Ising model on the checkerboard lattice, with J₁, J₂, J₂′, W₁, W₂ and h

The infinite checkerboard lattice consists of the integer points (x, y) with x + y odd, with metric R² = x² + y². Only symmetries that also keep the grid of points with x and y both even count. Each site has a spin σ = ±1, and H = Σ J σᵢσⱼ + Σ W σᵢσⱼσₖ − Σ h σᵢ, counting each pair once, with couplings labelled by symmetry class. W₁ acts on every image of the right triangle (−1,0), (1,0), (0,1) (2 per site). W₂ acts on every image of the right triangle (1,0), (0,1), (2,1) (2 per site).

class | R² | example | pairs per site
1 | 2 | (1,0) to (0,1) | 2
2 | 4 | (−1,0) to (1,0) | 1
2′ | 4 | (0,1) to (2,1) | 1

Bound the ground-state energy per site, E₀, for (J₁, J₂, J₂′, W₁, W₂, h) = (4, −4, 1, −1, 1, 19), (3, 1, 1, 1, −1, 11), (−10, 10, 4, 2, 5, 10), (4, 2, 1, 1, 1, 8) and (3, 1, 3, 1, −1, 5).

With spatial averages M = ⟨σ⟩, C = ⟨σᵢσⱼ⟩ and T = ⟨σᵢσⱼσₖ⟩, the energy per site is E = 2J₁C₁ + J₂C₂ + J₂′C₂′ + 2W₁T₁ + 2W₂T₂ − hM. An inequality that holds in every state of a small cluster can be averaged over all the cluster's symmetry images. That makes it a linear constraint on these moments in any configuration, periodic or not. Below, a, b, c, … are the values on a cluster's sites, in order, and brackets give the classes of their pairs. Each step adds a constraint that the last optimum violates, and minimizes E again. The steps were picked from a wider search, with the final certificate known.

For (4, −4, 1, −1, 1, 19), E = −19M + 8C₁ − 4C₂ + C₂′ − 2T₁ + 2T₂. Term by term, E ≥ −36 at the moments (M, C₁, C₂, C₂′, T₁, T₂) = (1, −1, 1, −1, 1, −1).
On the pair a (1,0), b (0,1) [in class 1], L₁ = ⟨(1−a)(1−b)⟩ = 1 − 2M + C₁ ≥ 0. It was −2 at the last optimum; now linear programming gives E ≥ −20 at (1, 1, 1, −1, 1, −1).
On (0,1), (2,1) [in class 2′], L₂ = ⟨(1−a)(1−b)⟩ = 1 − 2M + C₂′ ≥ 0. It was −2; now E ≥ −18 at (1, 1, 1, 1, 1, −1).
On the right triangle a (1,0), b (0,1), c (2,1) [bc in class 2′; abc in T₂], ⟨(1−a)(1−b)(1+c) + (1−a)(1+b)(1−c)⟩ = 2 − 2M − 2C₂′ + 2T₂, so L₃ = 1 − M − C₂′ + T₂ ≥ 0. It was −2; now E ≥ −52/3 at (1/3, −1/3, 1, −1/3, 1, −1).
On (−1,0), (1,0), (0,1) [ab in class 2; abc in T₁], ⟨(1−a)(1+b)(1+c) + (1+a)(1−b)(1+c)⟩ = 2 + 2M − 2C₂ − 2T₁, so L₄ = 1 + M − C₂ − T₁ ≥ 0. It was −2/3; now E ≥ −16 at (1/3, −1/3, 1, −1/3, 1/3, −1).
On the square a (1,0), b (0,1), c (2,1), d (1,2) [ab, ac, bd, cd in class 1; ad, bc in 2′], ⟨(a+b+c+d−1)²⟩ = 5 − 8M + 8C₁ + 4C₂′ ≥ 1, as the sum is odd, so L₅ = 1 − 2M + 2C₁ + C₂′ ≥ 0. It was −2/3; now E ≥ −31/2 at (1/2, 0, 1, 0, 1/2, −1/2).
The certificate is E + 31/2 = (13/2)L₁ + (9/4)L₂ + 2L₃ + 2L₄ + (3/4)L₅ + 2(1 − C₂), in which no term is negative. From above, a search of periodic cells suggests σ = −1 only where y ≡ 0 mod 4 (4-site cell). Per cell 4 of 8, 0 of 4 and 2 of 4 pairs are antiparallel, which matches the optimum, so E₀ = −31/2.
Relative to the ordering energy (a uniformly random configuration’s energy minus this one’s), 31/2, the gap went 132%, 29%, 16%, 12%, 3.2%, 0, and dropping one constraint reopens it to 42% (L₁), 29% (L₂), 16% (L₃), 6.5% (L₄) or 3.2% (L₅). For general couplings the multipliers are (h − 2J₂′ − 2W₁ − 6W₂)/2 on L₁, (2J₂′ + 2W₂ + h − 4J₁ − 2W₁)/4 on L₂, 2W₂ on L₃, −2W₁ on L₄, (4J₁ + 2J₂′ + 2W₁ + 6W₂ − h)/4 on L₅ and 2W₁ − J₂ on (1 − C₂). Varying h alone, the proof holds for 10 ≤ h ≤ 22. Below 10 the structure is beaten by σ = −1 only where x ≡ 1 mod 2 (2-site cell), with moments (0, −1, 1, 1, 0, 0). Above 22 it is beaten by σ = +1 everywhere, with moments (1, 1, 1, 1, 1, 1).

For (3, 1, 1, 1, −1, 11), E = −11M + 6C₁ + C₂ + C₂′ + 2T₁ − 2T₂. With L₁ to L₅, E ≥ −21/2 at (1/2, 0, −1, 0, −1, 1).
On (−1,0), (1,0) [in class 2], L₆ = ⟨(1−a)(1−b)⟩ = 1 − 2M + C₂ ≥ 0. It was −1; now E ≥ −10 at (0, −1, −1, 1, −1, 1).
On (1,0), (0,1), (2,1) [ab, ac in 1; bc in 2′; abc in T₂], L₇ = ⟨(1−a)(1−b)(1−c)⟩ = 1 − 3M + 2C₁ + C₂′ − T₂ ≥ 0. It was −1; now E ≥ −8 at (0, −1, −1, 1, −1, 0).
On the square a (0,−1), b (−1,0), c (1,0), d (0,1) [ab, ac, bd, cd in 1; ad, bc in 2], ⟨(a+b+c+d−1)²⟩ = 5 − 8M + 8C₁ + 4C₂ ≥ 1, so L₈ = 1 − 2M + 2C₁ + C₂ ≥ 0. It was −2; now E ≥ −15/2 at (1/2, 0, 0, 1, −1, 1/2).
On the sites of L₄, ⟨(1−a)(1+b)(1−c) + (1+a)(1−b)(1−c)⟩ = 2 − 2M − 2C₂ + 2T₁, so L₉ = 1 − M − C₂ + T₁ ≥ 0. It was −1/2; now E ≥ −7 at (1/3, 0, −1/3, 1, −1, 1).
On (−1,0), (1,0), (0,1) [ac, bc in 1; ab in 2; abc in T₁], L₁₀ = ⟨(1−a)(1−b)(1+c)⟩ = 1 − M − 2C₁ + C₂ + T₁ ≥ 0. It was −2/3; now E ≥ −33/5 at (1/5, −1/5, −1/5, 1, −1, 1).
On the sites of L₃, ⟨(1+a)(1−b)(1+c) + (1+a)(1+b)(1−c)⟩ = 2 + 2M − 2C₂′ − 2T₂, so L₁₁ = 1 + M − C₂′ − T₂ ≥ 0. It was −4/5; now E ≥ −13/2 at (1/2, 0, 0, 1, −1/2, 1/2).
The certificate is E + 13/2 = (15/8)L₇ + (7/4)L₈ + (11/8)L₉ + (5/8)L₁₀ + (1/8)L₁₁ + (3/4)(1 − C₂′). Take σ = −1 only where y ≡ 1 mod 4 (4-site cell). Per cell 4 of 8, 2 of 4 and 0 of 4 pairs are antiparallel, which matches the optimum, so E₀ = −13/2.
Relative to the ordering energy, 13/2, the gap went 62%, 54%, 23%, 15%, 7.7%, 1.5%, 0, and dropping one constraint reopens it to 31% (L₇), 23% (L₈), 12% (L₉), 2.6% (L₁₀) or 1.5% (L₁₁). As C₁ = −(1/4)L₇ + (1/2)L₈ + (1/4)L₉ − (1/4)L₁₀ + (1/4)L₁₁ − (1/2)(1 − C₂′), any configuration within ε of E₀ has −(2/3)ε ≤ C₁ ≤ 2ε.

For (−10, 10, 4, 2, 5, 10), E = −10M − 20C₁ + 10C₂ + 4C₂′ + 4T₁ + 10T₂. With L₁ to L₁₁, E ≥ −30 at (0, 1, 0, −1, 1, −1).
On (−1,0), (1,0), (0,1) [ac, bc in 1; ab in 2], (a+b−c)² ≥ 1 gives L₁₂ = 1 − 2C₁ + C₂ ≥ 0. It was −1; now E ≥ −24 at (0, 1, 1, −1, 0, −1).
On the sites of L₇, L₁₃ = ⟨(1+a)(1−b)(1−c)⟩ = 1 − M − 2C₁ + C₂′ + T₂ ≥ 0. It was −3; now E ≥ −20 at (0, 0, −1, 0, 0, −1).
On the square a (1,0), b (0,1), c (2,1), d (1,2), add these lines, whose means follow the arrows:
  a + b + c + d → 4M
  2(ab + ac + bd + cd) → 8C₁
  2(ad + bc) → 4C₂′
  3(abc + abd + acd + bcd) → 12T₂
Over 2⁴ states the least sum is −4, so L₁₄ = 1 + M + 2C₁ + C₂′ + 3T₂ ≥ 0. It was −2; now E ≥ −82/5 at (1/5, 1/5, −3/5, 1/5, 1/5, −3/5).
The certificate is E + 82/5 = (6/5)L₃ + (8/5)L₆ + 4L₁₀ + (22/5)L₁₂ + (17/5)L₁₃ + (9/5)L₁₄. Take σ = −1 only where 2x − y ≡ 0, 1, 7, 8 mod 10 (10-site √5×√5 cell). Per cell 8 of 20, 8 of 10 and 4 of 10 pairs are antiparallel, which matches the optimum, so E₀ = −82/5.
Relative to the ordering energy, 82/5, the gap went 83%, 46%, 22%, 0, and dropping one constraint reopens it to 9.8% (L₃), 2.8% (L₆), 29% (L₁₀), 34% (L₁₂), 42% (L₁₃) or 22% (L₁₄). The simpler choice of σ = −1 only where x + y ≡ 1 mod 4 (4-site √2×√2 cell) has moments (0, 0, −1, −1, 0, 0), so the certificate's nonzero term is L₃ = 2, and it lies (6/5)·2 = 12/5 above the lower bound.

For (4, 2, 1, 1, 1, 8), E = −8M + 8C₁ + 2C₂ + C₂′ + 2T₁ + 2T₂. With L₁ to L₁₄, E ≥ −31/5 at (1/5, −1/5, −1/5, −1/5, −1, −1/5).
On the square a (0,−1), b (−1,0), c (1,0), d (0,1), add:
  a + b + c + d → 4M
  2(ab + ac + bd + cd) → 8C₁
  2(ad + bc) → 4C₂
  3(abc + abd + acd + bcd) → 12T₁
Over 2⁴ states the least sum is −4, so L₁₅ = 1 + M + 2C₁ + C₂ + 3T₁ ≥ 0. It was −12/5; now E ≥ −6 at (1/2, 0, 0, 0, −1/2, −1/2).
The certificate is E + 6 = (3/2)L₃ + (7/3)L₅ + (1/2)L₆ + (5/6)L₈ + (1/6)L₁₄ + (2/3)L₁₅. Take σ = −1 only at (1,0), with periods (2,2), (2,−2) (4-site √2×√2 cell). Per cell 4 of 8, 2 of 4 and 2 of 4 pairs are antiparallel, which matches the optimum, so E₀ = −6.
Relative to the ordering energy, 6, the gap went 3.3%, 0, and dropping one constraint reopens it to 28% (L₈), 3.3% (L₁₄) or 3.3% (L₁₅). Dropping just L₃, L₅ or L₆ costs nothing. For general couplings the multipliers are (2W₁ + 2W₂ + h − 2J₂ − 2J₂′)/4 on L₃, (J₂′ + 2W₁ + h − 2J₂)/3 on L₅, (2J₂ + 2J₂′ + 2W₁ + 2W₂ + h − 4J₁)/4 on L₆, (12J₁ + 6J₂ − 6J₂′ − 14W₁ − 6W₂ − 3h)/12 on L₈, (2J₂ + 2J₂′ − 2W₁ + 6W₂ − h)/12 on L₁₄ and 2W₁/3 on L₁₅. Varying J₂ alone, the proof holds for 1 ≤ J₂ ≤ 5. Below 1 the structure is beaten by σ = −1 only where x ≡ 1 mod 2 (2-site cell), with moments (0, −1, 1, 1, 0, 0). Above 5 it is beaten by σ = −1 only where x + y ≡ 1 mod 4 (4-site √2×√2 cell), with moments (0, 0, −1, −1, 0, 0).

For (3, 1, 3, 1, −1, 5), E = −5M + 6C₁ + C₂ + 3C₂′ + 2T₁ − 2T₂. With L₁ to L₁₅, E ≥ −5 at (−1, −1, −1, −1, 1, 1).
On (1,0), (0,1), (2,1) [ab, ac in 1; bc in 2′], (a+b+c)² ≥ 1 gives L₁₆ = 1 + 2C₁ + C₂′ ≥ 0. It was −2; now E ≥ −37/9 at (−1/3, 0, −1, −1, 1/9, 1).
On the sites of L₁₀, L₁₇ = ⟨(1+a)(1+b)(1+c)⟩ = 1 + 3M + 2C₁ + C₂ + T₁ ≥ 0. It was −8/9; now E ≥ −4 at (0, 0, −1, −1, 0, 0).
The certificate is E + 4 = 2L₇ + (5/8)L₁₅ + (1/4)L₁₆ + (1/8)L₁₇ + (1/4)(1 + C₂) + (3/4)(1 + C₂′). Take σ = −1 only where x + y ≡ 1 mod 4 (4-site √2×√2 cell). Per cell 4 of 8, 4 of 4 and 4 of 4 pairs are antiparallel, which matches the optimum, so E₀ = −4.
Relative to the ordering energy, 4, the gap went 25%, 2.8%, 0, and dropping one constraint reopens it to 50% (L₇), 25% (L₁₅) or 2.8% (L₁₇). Dropping just L₁₆ costs nothing. The simpler choice of σ = −1 only where x ≡ 1 mod 2 (2-site cell) has moments (0, −1, 1, 1, 0, 0), so the certificate's nonzero terms are 1 + C₂ = 2 and 1 + C₂′ = 2, and it lies (1/4)·2 + (3/4)·2 = 2 above the lower bound.

The searches whose results were kept took 0.5 s.